CH₃⁸⁺ as a tall trigonal pyramid: a lower bound from the local energy of a combination of Slater functions

An electron moves around these fixed nuclei, with positions (x, y, z) in bohr:
  1: charge 6 at (0, 0, 0.007)
  2: charge 1 at (0.231, 0, −0.493)
  3: charge 1 at (−0.115, 0.2, −0.493)
  4: charge 1 at (−0.115, −0.2, −0.493)
E is the ground-state energy. In atomic units, without the constant repulsion between the nuclei, H = −∇²/2 + V, where V is the sum over the nuclei of −(charge)/(distance from the nucleus). Write Δ for ∇².
A variational calculation with many Gaussians gives E ≈ −23.561 (computed). The task is to prove a lower bound without a basis set.

Terms that are alike share a coefficient, and are written as sums:
  Σ is over all the nuclei
  Σ_A is over nucleus 1
  Σ_B is over nuclei 2, 3 and 4
  Σ_K is over the pairs (2, 3), (2, 4) and (3, 4), 0.40 apart
  Σ_L is over the pairs (1, 2), (1, 3) and (1, 4), 0.55 apart
  Σ_T is over the triple (2, 3, 4)
  Σ_U is over the triples (1, 2, 3), (1, 2, 4) and (1, 3, 4)
Inside a sum, a, b and d are the electron's distances from the first, second and third nucleus. So |∇a| = 1 and Δa = 2/a, and c = ∇a·∇b is the cosine of the angle between the directions to the two nuclei. Also r² = x² + y² + z².

For a positive function P, which may have cusps but no kink across a surface, the local energy of φ = P is
  W = Hφ/φ = V − ΔP/(2P).
For any state ψ, integration by parts gives ⟨ψ|H − W|ψ⟩ = ∫|∇ψ − ψ∇φ/φ|²/2 ≥ 0, so E ≥ inf W (Barta's inequality). If P is a linear combination of fixed functions, W ≥ a given bound is one linear constraint on the coefficients for each point, so the best bound comes from linear programs, and needs no integrals. Only a few constraints are active. Adding a multiple of f to P changes W at the rate ((V − W)f − Δf/2)/P. The sum of these rates, weighted by the active constraints' Lagrange multipliers, is the rate at which the best bound starts to change, so it gives the coefficient's sign. The exception is an f that outgrows P far away, as a negative coefficient would then make P negative. Limits are for ε → 0⁺. Where W diverges, the constraint is that its leading coefficient is not negative, and the rates are those of that coefficient. The rates use the printed coefficients. Multipliers and optimized values are only computed. The multipliers add up to 1, apart from those where W diverges, and negligible ones are left out. “Proved” means that P > 0 and W ≥ the bound were verified for all configurations by interval arithmetic on boxes, with 1/r as a coordinate far away, and with each pole bounded through its coefficient. Proved bounds are rounded down, and the gaps and their percentages come from the bounds and E as printed.

Far away, W tends to −k²/2 if P falls off as exp(−kr), so the bound can only approach E if k ≤ √(−2E) ≈ 6.86. Start with equal orbitals on all the nuclei, P = Σ(exp(−6a)). At a nucleus, W has a pole with coefficient 6/P minus the charge. For one nucleus of each kind:
  nucleus 1: P ≈ 1.110, coefficient −0.595
  nucleus 2: P ≈ 1.219, coefficient 3.922
A negative pole leaves W unbounded below, so this gives no bound.

Each new term comes from a scan of simple ones, with exponents and constants sized from the variational calculation. Every candidate in turn is added, with all the coefficients roughly optimized, and is set aside if that fails or makes them very large. One of the rest is picked by how close its bound comes to the computed E, with a penalty for a long formula. The other candidates shown are sampled afterwards, favouring those that gain, but leaving out any that beat it or nearly tie. Pairs of the candidates shown are tried too, though some may be skipped. A pair is kept only if it looks clearly better than those tried that include the term picked and have no tiny coefficient. The search also tries dropping a term that it added earlier. These tries are reported only when they are adopted.

Round 1. About 70 candidates are tried for a term βf, including these:
  f = Σ_T(exp(−2a − 2b − 2d)).
  f = Σ_L((a² − b²) exp(−10a)), Δf = Σ_L((−60a + 20b²/a + 100a² − 100b² + 40bc) exp(−10a)).
  f = Σ_L(exp(−10a − 10b)), Δf = Σ_L((−20/a − 20/b + 200 + 200c) exp(−10a − 10b)).
  f = Σ_A(exp(−6a)/(0.5 + a)), Δf = Σ_A((−12/(a(0.5 + a)) + 36/(0.5 + a) − 2/(a(0.5 + a)²) + 12/(0.5 + a)² + 2/(0.5 + a)³) exp(−6a)).
  f = Σ_T(abd exp(−2a − 2b − 2d)). It outgrows P far away, so β ≥ 0.
  f = z exp(−10√(0.05 + r²)), Δf = (100r²z/(0.05 + r²) + 10r²z/((0.05 + r²)√(0.05 + r²)) − 50z/√(0.05 + r²)) exp(−10√(0.05 + r²)).
With all the coefficients optimized again:
  f | best β | bound
  Σ_T(exp(−2a − 2b − 2d)) | −3.0 | −426
  Σ_L((a² − b²) exp(−10a)) | −0.24 | −39
  Σ_L(exp(−10a − 10b)) | 20 | −43
  Σ_A(exp(−6a)/(0.5 + a)) | 3.0 | −31
  Σ_T(abd exp(−2a − 2b − 2d)) | no bound
  z exp(−10√(0.05 + r²)) | no bound
Keep Σ_A(exp(−6a)/(0.5 + a)), so that P = Σ(exp(−6a)) + β Σ_A(exp(−6a)/(0.5 + a)).
With β = 3, E ≥ −31.2 is proved, which leaves a gap of 7.6 to the computed E.
At the optimum, the active constraint is:
  (1) (0, 0, −0.24), 0.25 from nucleus 1: multiplier 1

Round 2. About 70 candidates are tried for a term γf, including these:
  f = Σ_L(exp(−4.8a − 1.2b)), Δf = Σ_L((−9.6/a − 2.4/b + 1.44(17 + 8c)) exp(−4.8a − 1.2b)).
  f = Σ_L((a − b)² exp(−3a − 3b)), Δf = Σ_L((4(a − b)/a − 6(a − b)²/a − 4(a − b)/b − 6(a − b)²/b + 4(1 − c) + 18(1 + c)(a − b)²) exp(−3a − 3b)).
  f = Σ_L((b² − a²) exp(−10b)), Δf = Σ_L((20a²/b − 60b − 100a² + 40ac + 100b²) exp(−10b)).
  f = z exp(−10√(0.05 + r²)).
  f = Σ_T(abd exp(−2a − 2b − 2d)). It outgrows P far away, so γ ≥ 0.
  f = Σ_U((a + b + d) exp(−2a − 2b − 2d)). It outgrows P far away, so γ ≥ 0.
With all the coefficients optimized again:
  f | rate at (1) | best γ | bound
  Σ_L(exp(−4.8a − 1.2b)) | 5.2 | 2.0 | −25.6
  Σ_L((a − b)² exp(−3a − 3b)) | −1.0 | −6.7 | −27.9
  Σ_L((b² − a²) exp(−10b)) | 0.59 | 1.7 | −30.3
  z exp(−10√(0.05 + r²)) | −0.23 | −8.2 | −28.7
  Σ_T(abd exp(−2a − 2b − 2d)) | 0.0024 | 130 | −31.0
  Σ_U((a + b + d) exp(−2a − 2b − 2d)) | 2.1 | 25 | −29.1
Keep Σ_L(exp(−4.8a − 1.2b)), so that P = Σ(exp(−6a)) + β Σ_A(exp(−6a)/(0.5 + a)) + γ Σ_L(exp(−4.8a − 1.2b)).
With γ = 2 and β = 3, E ≥ −25.7 is proved, which leaves a gap of 2.1.
At the optimum, the active constraints are:
  (1) (0, 0, 0.2), 0.19 from nucleus 1: multiplier 0.91
  (2) (0, 0, −0.23), 0.24 from nucleus 1: multiplier 0.09

Round 3. So far k = 6. Try other values in P = Σ(exp(−ka)) + β Σ_A(exp(−ka)/(0.5 + a)) + γ Σ_L(exp(−0.8ka − 0.2kb)), optimizing the coefficients for each:
  k = 4.9: −25.75
  k = 5.4: −24.91
  k = 5.9: −25.46
  k = 6: −25.62
  k = 6.4: −26.16
  k = 6.8: −26.57
Keep k = 5.4, so that P = Σ(exp(−5.4a)) + β Σ_A(exp(−5.4a)/(0.5 + a)) + γ Σ_L(exp(−4.32a − 1.08b)).
With γ = 10 and β = 24, E ≥ −24.95 is proved, which leaves a gap of 1.4.
At the optimum, the active constraint is:
  (1) (0, 0, 0.15), 0.14 from nucleus 1: multiplier 1

Round 4. About 70 candidates are tried for a term δf, including these:
  f = Σ_B(a exp(−5.4a)), Δf = Σ_B((2/a − 21.6 + 29.16a) exp(−5.4a)). It outgrows P far away, so δ ≥ 0.
  f = Σ_A(a² exp(−20a)), Δf = Σ_A((6 − 120a + 400a²) exp(−20a)).
  f = Σ_B(a exp(−20a)), Δf = Σ_B((2/a − 80 + 400a) exp(−20a)).
  f = Σ_L((a − b) exp(−5.4a)), Δf = Σ_L((2/a − 10.8(a − b)/a − 2/b + 10.8(c − 1) + 29.16(a − b)) exp(−5.4a)).
  f = Σ_B(exp(−5.4a)), Δf = Σ_B((29.16 − 10.8/a) exp(−5.4a)).
  f = Σ_B(exp(−5.4a)/(0.5 + a)), Δf = Σ_B((−10.8/(a(0.5 + a)) + 29.16/(0.5 + a) − 2/(a(0.5 + a)²) + 10.8/(0.5 + a)² + 2/(0.5 + a)³) exp(−5.4a)).
The rates are left out, because not all their weighted sums are reliable.
With all the coefficients optimized again:
  f | best δ | bound
  Σ_B(a exp(−5.4a)) | no gain (meaning under about 1% of what is left to gain)
  Σ_A(a² exp(−20a)) | 320 | −24.47
  Σ_B(a exp(−20a)) | −2.6 | −24.90
  Σ_L((a − b) exp(−5.4a)) | −1.6 | −24.85
  Σ_B(exp(−5.4a)) | −0.78 | −24.89
  Σ_B(exp(−5.4a)/(0.5 + a)) | −0.17 | −24.89
Keep Σ_A(a² exp(−20a)), so that P = Σ(exp(−5.4a)) + β Σ_A(exp(−5.4a)/(0.5 + a)) + γ Σ_L(exp(−4.32a − 1.08b)) + δ Σ_A(a² exp(−20a)).
With δ = 300, γ = 10 and β = 19.7, E ≥ −24.49 is proved, which leaves a gap of 0.93.
At the optimum, the active constraints are:
  (1) (0, 0, 0.19), 0.18 from nucleus 1: multiplier 0.5
  (2) (0, 0, −0.35), 0.27 from nuclei 2, 3 and 4: multiplier 0.39
  (3) (0, 0, 0.07), 0.063 from nucleus 1: multiplier 0.11

Round 5. About 70 candidates are tried for a term ηf, including these:
  f = z² exp(−10√(0.2 + r²)), Δf = (2 + 100r²z²/(0.2 + r²) + 10r²z²/((0.2 + r²)√(0.2 + r²)) − 70z²/√(0.2 + r²)) exp(−10√(0.2 + r²)).
  f = Σ_B(a² exp(−5.4a)), Δf = Σ_B((6 − 32.4a + 29.16a²) exp(−5.4a)). It outgrows P far away, so η ≥ 0.
  f = Σ_B(exp(−5.4a)/(0.5 + a)).
  f = Σ_T((a + b + d) exp(−1.8a − 1.8b − 1.8d)). It outgrows P far away, so η ≥ 0.
  f = Σ_L((a² − b²) exp(−10a)).
  f = Σ_L((a + b) exp(−2.7a − 2.7b)), Δf = Σ_L((2/a − 5.4(a + b)/a + 2/b − 5.4(a + b)/b − 10.8(1 + c) + 14.58(1 + c)(a + b)) exp(−2.7a − 2.7b)). It outgrows P far away, so η ≥ 0.
  f = Σ_K((a² − b²) exp(−10a) + (b² − a²) exp(−10b)), Δf = Σ_K((−60a + 20b²/a + 100a² − 100b² + 40bc) exp(−10a) + (20a²/b − 60b − 100a² + 40ac + 100b²) exp(−10b)).
With all the coefficients optimized again:
  f | rates at (1), (2), (3) | weighted sum | best η | bound
  z² exp(−10√(0.2 + r²)) | 0.00036, 0.0013, −0.00029 | 0.00066 | 230 | −24.39
  Σ_B(a² exp(−5.4a)) | −0.019, 0.0057, −0.079 | −0.016 | no gain
  Σ_B(exp(−5.4a)/(0.5 + a)) | −0.067, −0.20, −0.23 | −0.14 | −0.18 | −24.44
  Σ_T((a + b + d) exp(−1.8a − 1.8b − 1.8d)) | −0.033, 0.092, −0.13 | 0.0051 | no gain
  Σ_L((a² − b²) exp(−10a)) | −0.17, 0.081, −0.93 | −0.16 | −1.8 | −24.32
  Σ_L((a + b) exp(−2.7a − 2.7b)) | −0.055, 0.17, −0.46 | −0.012 | no gain
  Σ_K((a² − b²) exp(−10a) + (b² − a²) exp(−10b)) | 0.00056, 0.26, 0.00095 | 0.10 | 0.48 | −24.44
Keep Σ_L((a² − b²) exp(−10a)), so that P = Σ(exp(−5.4a)) + β Σ_A(exp(−5.4a)/(0.5 + a)) + γ Σ_L(exp(−4.32a − 1.08b)) + δ Σ_A(a² exp(−20a)) + η Σ_L((a² − b²) exp(−10a)).
With η = −2, δ = 500, γ = 17 and β = 29.2, E ≥ −24.33 is proved, which leaves a gap of 0.77.
The search went further, but those steps are left out, as each gained little or was not proved.

In all, P = Σ(exp(−5.4a)) + 29.2 Σ_A(exp(−5.4a)/(0.5 + a)) + 17 Σ_L(exp(−4.32a − 1.08b)) + 500 Σ_A(a² exp(−20a)) − 2 Σ_L((a² − b²) exp(−10a))
gives E ≥ −24.33. The gap is 3.3% of the binding energy, −E.